Casimir bounds for Cr₁₀ as a 10-site fragment of the square lattice

All 10 sites are Cr³⁺ (s = 3/2). H = Σ J Sᵢ·Sⱼ over 11 bonds (model values, cm⁻¹):
J = 12 on 2–4, 3–4, 7–8, 8–10
J = 4 on 1–2, 1–3, 4–5, 5–6, 5–8, 7–9, 9–10
Bound E₀, the lowest of its 1,048,576 energies, by splitting H into solvable pieces.

Bounds are rounded outwards (lower ones down, upper ones up). Gaps, the slack and its shares come from the printed numbers.

If H is a sum of pieces, E₀ is at least the sum of their lowest eigenvalues. S(A) sums the spins on the sites A, so S(A)² = Σ s(s+1) + 2Σ Sᵢ·Sⱼ. Two such spins of sizes a and b, coupled to c (written a ⊗ b → c), have S(A)·S(B) = [c(c+1) − a(a+1) − b(b+1)]/2. Images are under the 8 symmetries generated by (7 10), (2 3) and (1 9)(2 7)(3 10)(4 8).

Minimizing each bond, E₀ ≥ −7×4×(3/2)×(3/2 + 1) − 4×12×(3/2)×(3/2 + 1) = −285. That would need S₄·S(2,3,5) = −3×3.75 = −11.25, below its minimum −8.25.

A star is a site with some of its neighbours. A linear program shares the couplings among stars:
  4 S₅·S(4,6,8) ≥ −4×(3/2)×(9/2 + 1) = −33
  4 S₁·S(2,3) ≥ −4×(3/2)×(3 + 1) = −24; likewise S₉·S(7,10)
  12 S₄·S(2,3) ≥ −12×(3/2)×(3 + 1) = −72; likewise S₈·S(7,10)
So E₀ ≥ −33 − 2×24 − 2×72 = −225. Bicliques such as S(1,4)·S(2,3) gain nothing.

Any state's mean energy bounds E₀ from above. A collinear state with 2, 3, 5, 7, 10 down satisfies every bond and gives −4×27 − 7×9 = −171. In a coupled state Sᵢ acts as gᵢS(A) (projection theorem), with g = 1 at first. Joining A to B adds the energy K times the product S(A)·S(B), where K = Σ J gᵢgⱼ over the bonds between them:
  Align S(1,4) to 3: g = 1/2.
  Align S(2,3) to 3: g = 1/2.
  Align S(7,10) to 3: g = 1/2.
  Align S(8,9) to 3: g = 1/2.
  S₅ with S₆, 3/2 ⊗ 3/2 → 0: product (0 − 3.75 − 3.75)/2 = −3.75, K = 4, energy −15.
  S(7,10) with S(8,9), 3 ⊗ 3 → 0: product (0 − 12 − 12)/2 = −12, K = 2×12×(1/2)×(1/2) + 2×4×(1/2)×(1/2) = 8, energy −96.
  S(1,4) with S(2,3), 3 ⊗ 3 → 0: product (0 − 12 − 12)/2 = −12, K = 2×4×(1/2)×(1/2) + 2×12×(1/2)×(1/2) = 8, energy −96.
So E₀ ≤ −15 − 2×96 = −207, with S = 0.

method | certified E₀ | relative gap to −215.35
11 bonds | ≥ −285.00 | 32%
+ 18 stars | ≥ −225.00 | 4.5%
+ 2 bicliques | ≥ −225.00 | 4.5%
+ mixtures of S(A)², S(B)², S(A)·S(B) (0.3 s) | ≥ −225.00 | 4.5%
SDP, ⟨O†O⟩ ≥ 0 for O linear in the spins (17 moments, <0.1 s) | ≥ −285.01 | 32%
SDP, O quadratic (290 moments, 0.2 s) | ≥ −215.93 | 0.27%
collinear | ≤ −171.00 | 21%
coupled | ≤ −207.00 | 3.9%
matrix-product state (31 multiplets kept, S = 0, 0.7 s) | ≤ −215.35 | 0

Uncertified ⟨Sᵢ·Sⱼ⟩, averaged over images, in the matrix-product state (coupled state in brackets): −2.94 (−3.00) on 1–2, −2.94 (−3.00) on 2–4, −1.76 (0.00) on 4–5, −3.32 (−3.75) on 5–6. The last split's slack, −215.35 + 225 = 9.65, divides among its pieces by how far their means in that state (from unrounded correlations) exceed their minima:
piece | mean | minimum | share with images
4 S₅·S(4,6,8) | −27.36 | −33 | 58%
12 S₄·S(2,3) | −70.49 | −72 | 31%
4 S₁·S(2,3) | −23.51 | −24 | 10%
Rounding makes the shares total 99%.